Bottom of the lowest band, from local energies, in a tetragonal lattice with space group P4/mbm

A particle in the infinite continuum has H = −∇² + V, where

V = C₁ − 0.6 C₂
C₁ = cos z
C₂ = sin 2x sin y cos z − sin x sin 2y cos z

The coordinates are the phases bᵢ·r of the cell's reciprocal basis, so ∇² = ∂x² + ∂y² + 1.5∂z², with energies in units of ħ²b₁²/2m. Reciprocal vectors G = (h, j, l) have integer entries, and |G|² = h² + j² + 1.5l². Bound the least energy E₀, which is measured from V's mean.

Bounds are rounded outwards (lower ones down, upper ones up). Percentages come from the printed numbers.

Term by term V ≥ −(1×1 + 0.6×2) = −2.2, and subdividing the cell proves V ≥ v = −1.93. To improve on E₀ ≥ −1.93, write H = (∇ + ∇S)†·(∇ + ∇S) + ε, with S real and periodic. Here ε = V + ∇²S − |∇S|² is the local energy of exp(−S). The first term is nonnegative and annihilates exp(−S), so min ε ≤ E₀ ≤ max ε (Barta).

Build S from C₁ and C₂. Each symmetrized wave C below has −∇²C = tC, so its coefficient in ∇Cᵢ·∇Cⱼ is that in CᵢCⱼ times (tᵢ + tⱼ − t)/2.

wave | t | size at most
C₁ | 1.5 | 1
C₂ | 6.5 | 2
C₃ = cos x cos y | 2 | 1
C₄ = cos 2x + cos 2y | 4 | 2
C₅ = sin 2x sin y − sin x sin 2y | 5 | 2
C₆ = cos 2z | 6 | 1
C₇ = cos x cos y cos 2z | 8 | 1
C₈ = cos 3x cos y + cos x cos 3y | 10 | 2
C₉ = cos 2x cos 2z + cos 2y cos 2z | 10 | 2
C₁₀ = sin 2x sin y cos 2z − sin x sin 2y cos 2z | 11 | 2
C₁₁ = cos 4x + cos 4y | 16 | 2
C₁₂ = cos 3x cos y cos 2z + cos x cos 3y cos 2z | 16 | 2
C₁₃ = cos 3x cos 3y | 18 | 1
C₁₄ = cos 4x cos 2y + cos 2x cos 4y | 20 | 2
C₁₅ = cos 4x cos 2z + cos 4y cos 2z | 22 | 2
C₁₆ = cos 3x cos 3y cos 2z | 24 | 1
C₁₇ = cos 4x cos 2y cos 2z + cos 2x cos 4y cos 2z | 26 | 2

C₁² = 1/2 + (1/2) C₆, so |∇C₁|² = 3/4 − (3/4) C₆
C₁C₂ = (1/2) C₅ + (1/2) C₁₀, so ∇C₁·∇C₂ = (3/4) C₅ − (3/4) C₁₀
C₂² = 1/4 − (1/4) C₃ − (1/8) C₄ + (1/4) C₆ − (1/4) C₇ + (1/4) C₈ − (1/8) C₉ − (1/8) C₁₁ + (1/4) C₁₂ − (1/4) C₁₃ + (1/8) C₁₄ − (1/8) C₁₅ − (1/4) C₁₆ + (1/8) C₁₇, so |∇C₂|² = 13/8 − (11/8) C₃ − (9/16) C₄ + (7/8) C₆ − (5/8) C₇ + (3/8) C₈ − (3/16) C₉ + (3/16) C₁₁ − (3/8) C₁₂ + (5/8) C₁₃ − (7/16) C₁₄ + (9/16) C₁₅ + (11/8) C₁₆ − (13/16) C₁₇

For S = s₁C₁ + s₂C₂, ε has mean −0.75 s₁² − 1.625 s₂², and its terms include C₁ times 1 − 1.5 s₁ and C₂ times −0.6 − 6.5 s₂.

The coefficients 2/3 and −6/65 would make ∇²S cancel V. Tuned for a term-by-term estimate, S = 0.32 C₁ − 0.092 C₂ gives
ε = −0.090554 + 0.52 C₁ − 0.002 C₂ + 0.011638 C₃ + 0.004761 C₄ + 0.04416 C₅ + 0.069394 C₆ + 0.00529 C₇ − 0.003174 C₈ + 0.001587 C₉ − 0.04416 C₁₀ − 0.001587 C₁₁ + 0.003174 C₁₂ − 0.00529 C₁₃ + 0.003703 C₁₄ − 0.004761 C₁₅ − 0.011638 C₁₆ + 0.006877 C₁₇.
The waves add up to at most 0.8632 in size, so E₀ ≥ −0.954.

Tuned for the true minimum, S = 0.39 C₁ − 0.099 C₂ gives
ε = −0.130001625 + 0.415 C₁ + 0.0435 C₂ + 0.013476375 C₃ + 0.0055130625 C₄ + 0.057915 C₅ + 0.105499125 C₆ + 0.006125625 C₇ − 0.003675375 C₈ + 0.0018376875 C₉ − 0.057915 C₁₀ − 0.0018376875 C₁₁ + 0.003675375 C₁₂ − 0.006125625 C₁₃ + 0.0042879375 C₁₄ − 0.0055130625 C₁₅ − 0.013476375 C₁₆ + 0.0079633125 C₁₇.
At (π/2, π/2, π), ε ≈ −0.493, and subdivision proves −0.510 ≤ ε ≤ 0.49 everywhere.

Since min ε is concave in S, it can be maximized numerically, and then proved by subdivision. The listed waves join S in order of their terms' sizes in the last ε above. The shortfall is measured from the upper end of −0.30309 ≤ E₀ ≤ −0.30308, which Ritz's method and a Schur complement give in 624 fully symmetric functions (the ground state is positive, so it has that symmetry).

waves in S | rounded coefficients of C₁, C₂ | E₀ ≥ | relative shortfall | time
C₁ and C₂ | 0.39, −0.098 | −0.509 | 68% | 0.1 s
+ C₅, C₁₀ | 0.46, −0.11 | −0.421 | 39% | 1.3 s
+ C₃, C₆, C₁₇ | 0.57, −0.081 | −0.358 | 18% | 2.1 s
+ C₄, C₈, C₁₄, C₁₅, C₁₆ | 0.56, −0.083 | −0.342 | 13% | 0.9 s
+ C₇, C₉, C₁₁, C₁₂, C₁₃ | 0.56, −0.084 | −0.333 | 9.9% | 1.0 s
+ 17 more from the previous row's ε | 0.61, −0.088 | −0.3062 | 1.0% | 2.0 s

Add one wave to C₁ and C₂ and optimize again, for six of the 15 others. C₃ with a rounded coefficient of 0.041 gives E₀ ≥ −0.493 (removing 7.8% of the shortfall), C₅ with 0.027 gives −0.431 (38%), C₆ with 0.027 gives −0.468 (20%), C₁₀ with −0.011 gives −0.422 (42%), C₁₆ with −0.0025 gives −0.495 (6.8%) and C₁₇ with 0.00063 gives −0.502 (3.4%).

Second-order perturbation theory gives −1²×(1/2)/1.5 − 0.6²×(1/4)/6.5 ≈ −0.3472, which is provably too low, by about 15% of |E₀|.